Stretching zero-point energy of 4-chloro-1-butyne

Consider the 9 bonds of 4-chloro-1-butyne (SMILES C#CCCCl), with the dihedral Cl–C–C–C near 180°, leaving out all other motion: 1 is C–Cl (1.805 Å, a = 1.66 Å⁻¹); 2 is C–C (1.532 Å, a = 1.78 Å⁻¹); 3 is C–C (1.463 Å, a = 1.79 Å⁻¹); 4 is C–C (1.211 Å, a = 1.88 Å⁻¹); 5 and 6 are C–H (1.098 Å, a = 1.95 Å⁻¹); 7 and 8 are C–H (1.103 Å, a = 1.95 Å⁻¹); 9 is C–H (1.074 Å, a = 1.87 Å⁻¹). With Δrᵢ a bond's extension and aᵢ its Morse parameter, let xᵢ = aᵢΔrᵢ ∈ ℝ, pᵢ = −i∂/∂xᵢ and yᵢ = 1 − exp(−xᵢ). Wilson's kinetic matrix and B3LYP/def2-SVP force constants, rounded and without couplings under 0.4%, give symmetric matrices g and f. In cm⁻¹, H = p·gp + y·fy, with

p·gp = 5.2p₁² + 8.9p₂² + 9p₃² + 9.93p₄² + 68.9(p₅² + p₆² + p₇² + p₈²) + 63.4p₉² − 3(p₁p₂ + p₇p₈) − 2.7(p₁p₅ + p₁p₆) − 3.3p₂p₃ − 3.5(p₂p₅ + p₂p₆) − 3.2(p₂p₇ + p₂p₈) − 9.5p₃p₄ − 3.4(p₃p₇ + p₃p₈ + p₅p₆) − 9.9p₄p₉,
y·fy = 29200y₁² + 34600y₂² + 42700y₃² + 123000y₄² + 35600(y₅² + y₆²) + 34400(y₇² + y₈²) + 46300y₉² + 3900y₁y₂ + 770y₁y₃ + 960(y₁y₅ + y₁y₆) + 3700y₂y₃ − 740y₂y₄ + 860(y₂y₅ + y₂y₆) + 1100(y₂y₇ + y₂y₈) + 1900y₃y₄ + 1800(y₃y₇ + y₃y₈) − 1300y₄y₉ + 350y₅y₆ + 520y₇y₈.

Bound its lowest eigenvalue E. All claims are about this model, not about experiment.

Bounds, including any figure marked "at least", are rounded outwards (lower ones down, upper ones up); within lower bounds, ε and d·η/2 are rounded up, and the bonds' energies down. The percentages below come from the printed numbers.

Uncoupled, each bond would be a Morse oscillator with energy √(gᵢᵢfᵢᵢ) − gᵢᵢ/4, in all 388.367 + 552.698 + 617.669 + 1102.683 + 2·1548.930 + 2·1522.307 + 1697.457 = 10501.348. Since |2gᵢⱼpᵢpⱼ| ≤ ε(gᵢᵢpᵢ² + gⱼⱼpⱼ²) for ε = |gᵢⱼ|/√(gᵢᵢgⱼⱼ), and likewise for f, paying for the cross terms leaves the shares (0.635, 0.322, 0.174, 0.299, 0.832, 0.832, 0.844, 0.844, 0.802) of the gᵢᵢ and (0.897, 0.825, 0.878, 0.971, 0.967, 0.967, 0.952, 0.952, 0.991) of the fᵢᵢ. So E ≥ 293.26 + 285.29 + 241.91 + 594.74 + 2·1390.45 + 2·1365.46 + 1514.71 = 8441.73, and with one quantum in bond 3 the next level is at least 8923.2.

Completing a square with any vector field F(x) gives p·gp ≥ div F − F·g⁻¹F. Take F = N(y − η) for a matrix N with diagonal d, so that div F = Σdᵢ(1 − yᵢ), and put η = f⁻¹d/2. What remains is a quadratic form, and

E ≥ tr N − d·η/2 whenever f − Nᵀg⁻¹N ⪰ 0.

For N = diag(283.7, 329.8, 279.5, 636.2, 1476.2, 1476.2, 1442.5, 1442.5, 1531) that matrix has the pivots 12600, 20400, 30000, 57300, 3070, 2340, 3040, 2250, 10.4, and E ≥ 8897.6 − 75.12. The choice N = √(gf) makes the matrix vanish. Its trace is half the sum of the harmonic frequencies 741.2, 944.1, 1155.4, 2240.7, 3054.9, 3100.6, 3100.7, 3162.9, 3478.8, which before their rounding is at least 10489.63. It has d = (381.85, 541.63, 574.00, 1076.30, 1565.33, 1565.33, 1538.42, 1538.42, 1708.35) and η = (0.00535, 0.00605, 0.00539, 0.00445, 0.0217, 0.0217, 0.0220, 0.0220, 0.0185), whose unrounded values give d·η/2 ≤ 90.21.

From above, take the product of exp(−bᵢ(1 − mᵢ)xᵢ + bᵢyᵢ), with b = (74.94, 62.35, 68.88, 111.3, 22.73, 22.73, 22.34, 22.34, 27.02) and means ⟨y⟩ = m = (0.00547, 0.00621, 0.00591, 0.00456, 0.0217, 0.0217, 0.022, 0.022, 0.0186). Its energy is 5205.80 (kinetic) + 5206.69 (variances) + 90.96 (m·fm). Ritz's method multiplies it by polynomials in y. Each distance below is to the best opposite bound, 10399.42 or 10399.75, relative to the anharmonic correction 90.21.

method | bound | distance | time
N diagonal | ≥ 8822.48 | 1750% | 50 ms
N on bonds that meet (37 entries) | ≥ 10365.7 | 38% | 80 ms
N full (81 entries) | ≥ 10399.42 | 0.37% | 30 ms
degree 0 (1 function) | ≤ 10503.5 | 115% | 70 ms
degree 2 (55 functions) | ≤ 10406.8 | 8.2% | 90 ms
degree 4 (715 functions) | ≤ 10400.23 | 0.90% | 100 ms
degree 6 (5005 functions) | ≤ 10399.75 | 0.37% | 400 ms

Temple's inequality cannot start, since 8923.2 is 1480 below the trial energy. So 10399.42 ≤ E ≤ 10399.75 for 4-chloro-1-butyne, and the uncoupled value is too high by at least 100.

Forcing some entries of N to zero, and maximizing its trace again, shows what the 5 kinds of pair with the largest |NᵢⱼNⱼᵢ| are worth; the loss is the fall in the lower bound. Couplings are relative to the geometric mean of the diagonal, and the correlation of the y's is the Ritz state's.

pairs | bonds | in g | in f | correlation | loss
(3,4) | C–C, C–C | −0.502 | 0.013 | −0.270 | 420
(4,9) | C–C, C–H | −0.197 | −0.009 | −0.095 | 260
(2,3) | C–C, C–C | −0.184 | 0.048 | −0.127 | 72
(1,2) | C–Cl, C–C | −0.220 | 0.061 | −0.144 | 77
(2,5) (2,6) | C–C, C–H | −0.071 | 0.012 | −0.037 | 70

For other masses, recalculate the full N, and the Ritz value at degree 6 with b and m adapted to the new g. A deuteron on bond 5 makes g₅₅ = 37.12 and 9988.62 ≤ E ≤ 9988.96. A deuteron on bond 7 makes g₇₇ = 37.12 and 9995.39 ≤ E ≤ 9995.73. A deuteron on bond 9 makes g₉₉ = 34.18 and 9941.53 ≤ E ≤ 9941.90. In this model deuterium therefore prefers bond 9 (C–H), by at least 46 cm⁻¹.

Gaps and ratios use the printed bounds unless stated. Intermediate decimals and uncertified values are each rounded from full precision. The final lower bound is that of the full N, kept to eight decimals.